A sum of squares for a Heisenberg magnet on a tree of eight sites

Site i has spin sᵢ and spin vector Sᵢ (ħ = 1). Enclose the lowest eigenvalue E₀ of
  (a) H = 3S₁·S₂ + 2S₂·S₃ + S₃·S₄ + 3S₃·S₅ + S₅·S₆ + 2S₅·S₇ + 3S₇·S₈, with all spins 1/2
  (b) H = S₁·S₂ + 3S₂·S₃ + S₃·S₄ + 2S₃·S₅ + S₅·S₆ + 3S₅·S₇ + S₇·S₈, with all spins 1/2

Bounds are rounded outwards (lower ones down, upper ones up). Percentages come from the rounded numbers as printed.

(a) The aim is to write the energy as a constant plus squares A†A, whose means cannot be negative. Write [i j] for 4Sᵢ·Sⱼ. For spins ½, [i j]² = 3 − 2[i j] and [i j][j k] + [j k][i j] = 2[i k]. H is unchanged by the site permutation (1 8)(2 7)(3 5)(4 6). Average the ground state over the group that this generates, and write ≃ between operators that then have equal means. Let K = 4H ≃ 6[1 2] + 4[2 3] + 2[3 4] + 3[3 5], and take
  A₁ = 7 + 2[1 2] + [2 3]
    A₁² = 64 + 20[1 2] + 12[2 3] + 4[1 3]
  A₂ = 11 + [2 3] + 2[3 4] + 3[3 5]
    A₂² = 163 + 20[2 3] + 36[3 4] + 48[3 5] + 4[2 4] + 6[2 5] + 12[4 5] ≃ 163 + 20[2 3] + 36[3 4] + 48[3 5] + 4[2 4] + 6[2 5] + 12[3 6]
Let W = 17A₁² + 4A₂², and compare it with the energy term by term:
operator | coefficient in W | in 72K
[1 2] | 17·20 = 340 | 432
[2 3] | 17·12 + 4·20 = 284 | 288
[3 4] | 4·36 = 144 | 144
[3 5] | 4·48 = 192 | 216
[1 3] | 17·4 = 68 | 0
[2 4] | 4·4 = 16 | 0
[2 5] | 4·6 = 24 | 0
[3 6] | 4·12 = 48 | 0
1 | 17·64 + 4·163 = 1740 | 0
So 72K ≃ W − 1740 + 92[1 2] + 4[2 3] + 24[3 5] − 68[1 3] − 16[2 4] − 24[2 5] − 48[3 6]. As ⟨W⟩ ≥ 0 and each bracket is −3 or 1, 4E₀ ≥ (−1740 − 276 − 12 − 72 − 68 − 16 − 24 − 48)/72 = −94/3 ≥ −31.3334.

For an upper bound, take 2a + 3b − c − d, where a = (1,2)(3,4)(5,6)(7,8), b = (1,2)(3,5)(4,6)(7,8), c = (1,2)(3,8)(4,6)(5,7), d = (1,5)(2,3)(4,6)(7,8) are products of singlets (↑↓ − ↓↑)/√2. Between two of them, Sᵢ·Sⱼ is −3/4 or 3/4 times the overlap if their bonds link i to j in an odd or even number of steps, and otherwise 0. So
  ⟨a|H|a⟩ = (3/4)(−3 − 1 − 1 − 3) = −6
  ⟨a|b⟩ = 1/2, ⟨a|H|b⟩ = (3/8)(−3 − 1 − 3 − 1 − 3) = −33/8
  ⟨a|c⟩ = −1/4, ⟨a|H|c⟩ = (−3/16)(−3 − 1 − 3 − 1 − 2 − 3) = 39/16
  ⟨a|d⟩ = −1/4, ⟨a|H|d⟩ = (−3/16)(−3 − 2 − 1 − 3 − 1 − 3) = 39/16
  ⟨b|H|b⟩ = (3/4)(−3 − 3 − 3) = −27/4
  ⟨b|c⟩ = −1/2, ⟨b|H|c⟩ = (−3/8)(−3 − 3 − 2 − 3) = 33/8
  ⟨b|d⟩ = −1/2, ⟨b|H|d⟩ = (−3/8)(−3 − 2 − 3 − 3) = 33/8
  ⟨c|H|c⟩ = (3/4)(−3 − 2) = −15/4
  ⟨c|d⟩ = 1/4, ⟨c|H|d⟩ = (3/16)(−3 − 2 − 3 − 2 − 3) = −39/16
  ⟨d|H|d⟩ = (3/4)(−2 − 3) = −15/4
and ⟨H⟩ = [4·(−6) + 12·(−33/8) − 4·(39/16) − 4·(39/16) + 9·(−27/4) − 6·(33/8) − 6·(33/8) − 15/4 + 2·(−39/16) − 15/4]/[4 + 12·(1/2) − 4·(−1/4) − 4·(−1/4) + 9 − 6·(−1/2) − 6·(−1/2) + 1 + 2·(1/4) + 1] = −1725/236 ≤ −7.3093.

Hence −7.8334 ≤ E₀ ≤ −7.3093, a gap of 7.2% of the trial energy's depth below the spectrum's mean (at 0). Numerically (uncertified) E₀ ≈ −7.3879, so the lower bound has 85% of the slack.

(b) Average as before. Let K = 4H ≃ 2[1 2] + 6[2 3] + 2[3 4] + 2[3 5], and take
  A₁ = 11 + 3[5 7] + 2[7 8]
    A₁² = 160 + 48[5 7] + 36[7 8] + 12[5 8] ≃ 160 + 48[2 3] + 36[1 2] + 12[1 3]
  A₂ = 7 + [3 5] + [5 6] + 2[5 7]
    A₂² = 67 + 12[3 5] + 12[5 6] + 20[5 7] + 2[3 6] + 4[3 7] + 4[6 7] ≃ 67 + 12[3 5] + 12[3 4] + 20[2 3] + 2[3 6] + 4[2 5] + 4[2 4]
Let W = A₁² + 3A₂²:
operator | in W | in 18K
[1 2] | 36 | 36
[2 3] | 48 + 3·20 = 108 | 108
[3 4] | 3·12 = 36 | 36
[3 5] | 3·12 = 36 | 36
[1 3] | 12 | 0
[3 6] | 3·2 = 6 | 0
[2 5] | 3·4 = 12 | 0
[2 4] | 3·4 = 12 | 0
1 | 160 + 3·67 = 361 | 0
So 18K ≃ W − 361 − 12[1 3] − 6[3 6] − 12[2 5] − 12[2 4]. Thus 4E₀ ≥ (−361 − 12 − 6 − 12 − 12)/18 = −403/18 ≥ −22.3889.

For an upper bound, take 5a − 3b + 3c − 2d, where a = (1,4)(2,3)(5,7)(6,8), b = (1,2)(3,4)(5,7)(6,8), c = (1,4)(2,3)(5,6)(7,8), d = (1,2)(3,5)(4,6)(7,8). So
  ⟨a|H|a⟩ = (3/4)(−3 − 3) = −9/2
  ⟨a|b⟩ = −1/2, ⟨a|H|b⟩ = (−3/8)(−1 − 3 − 1 − 3) = 3
  ⟨a|c⟩ = 1/2, ⟨a|H|c⟩ = (3/8)(−3 − 1 − 3 − 1) = −3
  ⟨a|d⟩ = −1/8, ⟨a|H|d⟩ = (−3/32)(−1 − 3 − 1 − 2 − 1 − 3 − 1) = 9/8
  ⟨b|H|b⟩ = (3/4)(−1 − 1 − 3) = −15/4
  ⟨b|c⟩ = −1/4, ⟨b|H|c⟩ = (−3/16)(−1 − 3 − 1 − 1 − 3 − 1) = 15/8
  ⟨b|d⟩ = 1/4, ⟨b|H|d⟩ = (3/16)(−1 − 1 − 2 − 1 − 3 − 1) = −27/16
  ⟨c|H|c⟩ = (3/4)(−3 − 1 − 1) = −15/4
  ⟨c|d⟩ = −1/4, ⟨c|H|d⟩ = (−3/16)(−1 − 3 − 1 − 2 − 1 − 1) = 27/16
  ⟨d|H|d⟩ = (3/4)(−1 − 2 − 1) = −3
and ⟨H⟩ = [25·(−9/2) − 30·3 + 30·(−3) − 20·(9/8) + 9·(−15/4) − 18·(15/8) + 12·(−27/16) + 9·(−15/4) − 12·(27/16) + 4·(−3)]/[25 − 30·(−1/2) + 30·(1/2) − 20·(−1/8) + 9 − 18·(−1/4) + 12·(1/4) + 9 − 12·(−1/4) + 4] = −125/24 ≤ −5.2083.

Hence −5.5973 ≤ E₀ ≤ −5.2083, a gap of 7.5% of the trial energy's depth below the spectrum's mean (at 0). Numerically E₀ ≈ −5.3293, so the lower bound has 69% of the slack.